Weighted clusters for the spin-1 bilinear-biquadratic model on a five-coordinated tetragonal net, J = (−0.3, −1), b = 4

Spins 1 sit on an infinite five-coordinated tetragonal net. Its 3D cell has two sites (A1, A2), and A2(0,0,1) is A2 shifted by (0,0,1) cells. Each cell's five bonds form two symmetry classes:
class 1, J₁ = −0.3: A1–A2(0,0,1) (making dimers)
class 2, J₂ = −1: A1–A2, A1–A2(−1,0,0), A1–A2(0,1,0), A1–A2(−1,1,0) (making sheets)
H = Σ J [Sᵢ·Sⱼ + b (Sᵢ·Sⱼ)²] counts each bond once, with b = 4 and ħ = 1. Bound the ground-state energy per site, e.

Bounds are rounded outwards (lower ones down, upper ones up), and a tiny safety margin can shift even round values. Unless stated otherwise, gaps and percentages come from the printed numbers.

Let c₁, c₂ be the means of ⟨S·S⟩ over each class and q₁, q₂ those of ⟨(S·S)²⟩ over each class. Then e = −0.15 c₁ − 2c₂ − 0.6 q₁ − 8q₂. One bond has S·S = −2, −1, 1 at total spin 0, 1, 2, with levels −4.2, −0.9, −1.5 in class 1; −14, −3, −5 in class 2. Term by term, e ≥ −(1/2) × 4.2 − 2 × 14 = −30.1000.

Any state bounds e from above. These repeat a unit along the given cell vectors, perhaps with commuting or disjoint gates on top, so that interval arithmetic can evaluate them on the infinite lattice.
optimized unit | repeated by | e ≤
two unentangled spins | (1,0,0) (0,1,0) (0,0,1) | −17.2 + 10⁻⁶
one 10-site cluster | (2,1,1) (1,1,−1) (1,−1,0) | −18.1706
one 10-site cluster joined by two 3-site and two 2-site gates | (2,1,1) (1,1,−1) (1,−1,0) | −18.5098

For Anderson's cluster bound, spread one cell's total couplings, −0.3 for c₁, −4 for c₂, −1.2 for q₁ and −16 for q₂, over the matching terms in a cluster, to make an operator W. Averaged over its symmetry copies, ⟨W⟩ = 2e in the ground state, so e ≥ λ/2 for its lowest eigenvalue λ. The weights can be tuned, and other terms added with weights that cancel over equivalent places, since neither changes that average. These are six of 31 clusters tried with tuned weights, each the best trade-off of bound and simplicity in its size range, except V, picked as a weaker contrast:
I, a class-2 bond with one of its eight neighbours: A1, A2, A1(0,0,−1)
II, a class-2 bond with three of its eight neighbours: A1, A2, A1(0,0,−1), A1(1,0,0), A1(0,−1,0)
III, A1 with its five neighbours: A1, A2(0,0,1), A2, A2(−1,0,0), A2(0,1,0), A2(−1,1,0)
IV, a class-2 square with four of its twelve neighbours: A1, A2, A1(1,0,0), A2(0,1,0), A2(0,0,1), A2(1,0,1), A2(1,0,0), A2(1,1,0)
V, a hexagon with two of its 16 neighbours: A1, A2, A1(1,0,0), A2(1,0,1), A1(1,0,1), A2(0,0,1), A2(0,1,0), A1(1,−1,1)
VI, a class-2 bond with its eight neighbours: A1, A2, A1(0,0,−1), A2(0,0,1), A1(1,−1,0), A2(−1,1,0), A1(1,0,0), A1(0,−1,0), A2(−1,0,0), A2(0,1,0)

The table has certified lower bounds on e, with the number of free weights in brackets. The gap is from a row's best bound to the best trial state's energy, relative to 7.0431, that state's depth below the infinite-temperature energy −172/15.
cluster | sites | bonds by class | equal weights | tuned weights | added pair terms | added four-site terms | gap | seconds
I | 3 | 1+1 | −28.8132 | none free | none free | not run | 146% | <0.1
II | 5 | 1+3 | −20.9023 | −20.9023 (2) | −20.9023 (4) | −20.9023 (5) | 34% | 0.1
III | 6 | 1+4 | −20.0165 | none free | none free | none free | 21% | <0.1
IV | 8 | 2+6 | −20.4645 | −19.8564 (6) | −19.6547 (20) | −19.6547 (45) | 16% | 4
V | 8 | 2+8 | −22.4169 | none free | −22.4144 (2) | none free | 55% | 0.3
VI | 10 | 2+9 | −20.4490 | −19.5006 (6) | −19.4315 (16) | not run | 13% | 16
On VI, tuned weights close 49% of the gap from −20.4490 and added pair terms 3.6%. The 6 sites of III beat the 8 of V by 2.3979.

Number the sites of VI from 1 to 10. Each row's terms share its weight evenly.
for | terms | equal weight | mean in a ground state of that W | tuned weight
c₁ | 1–4, 2–3 | −0.3 | −0.184 | −0.3
c₂ | 1–2 | −4/9 | −0.392 | −3.2
c₂ | 1–6, 2–5 | −8/9 | −1.163 | 0.4
c₂ | 1–9, 1–10, 2–7, 2–8 | −16/9 | −0.426 | −3.1
c₂ | 7–10, 8–9 | −8/9 | −1.532 | 1.9
q₁ | 1–4, 2–3 | −1.2 | 1.843 | −1.2
q₂ | 1–2 | −16/9 | 2.100 | −5.8
q₂ | 1–6, 2–5 | −32/9 | 3.081 | −2.8
q₂ | 1–9, 1–10, 2–7, 2–8 | −64/9 | 2.107 | −8.9
q₂ | 7–10, 8–9 | −32/9 | 3.487 | 1.5
Equal weights let q₂ be 2.100 on 1–2 but 3.487 on the equivalent 7–10. Tuning gives these two terms the weights −5.8 and 0.75, and both means become 2.444 in a mixture of the tuned W's lowest states. For total Sᶻ = 0, 1, 2, 3, 4, W's lowest levels are −39.0114, −39.0114, −38.9322, −38.7922, −38.3980, and no other sector goes below the least of them. With these rounded weights, interval Cholesky factorization proves W ≥ −39.0115, so e ≥ −19.5058. The table's −19.5006 comes from a separate certificate, with the weights tuned to seven decimals.

That optimum still tells apart operators that the lattice makes equivalent. Added terms equalize the sets (a), (b) and (c) in turn, each the best of up to four tried, using five of the ten further free weights.
set | added terms | mean just before its turn | weight
(a) | (S·S)² on 1–3, 2–4 | 1.796 | −1.53
(a) | (S·S)² on 3–5, 4–6 | 2.051 | 0.12
(a) | (S·S)² on 3–7, 3–8, 4–9, 4–10 | 1.947 | 1.41
(b) | S·S on 1–3, 2–4 | 0.138 | −1.18
(b) | S·S on 3–5, 4–6 | 0.193 | −0.13
(b) | S·S on 3–7, 3–8, 4–9, 4–10 | 0.187 | 1.31
(c) | (S·S)² on 1–7, 1–8, 2–9, 2–10 | 1.830 | −0.57
(c) | (S·S)² on 5–7, 5–8, 6–9, 6–10 | 1.861 | 0.57
The ten earlier weights are now −0.3, −1.95, −1.82, −1.01, 0.78, −1.2, −4.81, −4.61, −7.02, 0.44. With this rounding, W ≥ −38.9370, so e ≥ −19.4685, a gain of 0.0373. With unrounded weights, the three steps bring 31%, 56% and 13% of the gain. The table's −19.4315 comes from a separate certificate, with all 16 free weights tuned to seven decimals.

The best lower bound is the table's entry for VI with added pair terms, whose certificate isn't printed. So −19.4315 ≤ e ≤ −18.5098, which is 1.3098 to 2.2315 below the unentangled state's −17.2. Diagonalizing 12 sites with periods (2,−1,1) (1,1,−1) (0,1,1) gives an uncertified −19.2702.
uncertified mean | optimum of cluster VI | best trial state | difference × coefficient in e
c₁ | −0.1720 | 0.0000 | −0.0258
c₂ | −0.5950 | −0.4114 | −0.3672
q₁ | 1.8786 | 1.8088 | 0.0419
q₂ | 2.4400 | 2.2809 | 1.2728
The last column adds up to 0.9217, which is cluster VI's gap.

Retuning cluster IV, without added terms, at other values of b gives these bounds, beside its uncertified means:
b | e ≥ | c₁ | c₂ | q₁ | q₂
1 | −4.3001 | 0.19 | 0.19 | 1.81 | 1.81
2 | −9.4123 | −0.11 | −0.48 | 1.97 | 2.45
3 | −14.6253 | −0.08 | −0.52 | 1.91 | 2.47
5 | −25.0943 | −0.06 | −0.55 | 1.88 | 2.48
6 | −30.3357 | −0.05 | −0.56 | 1.87 | 2.48
8 | −40.8282 | −0.07 | −0.58 | 1.86 | 2.49
Used as a trial state at another b, the original ground state has energy e + (−0.15 q₁ − 2q₂)(b − 4), which can't be below that row's bound. Since e ≤ −18.5098, b = 8 gives 0.15 q₁ + 2q₂ ≤ (−40.8282 + 18.5098)/(−4) ≤ 5.580 and b = 1 gives 0.15 q₁ + 2q₂ ≥ (−4.3001 + 18.5098)/3 ≥ 4.736.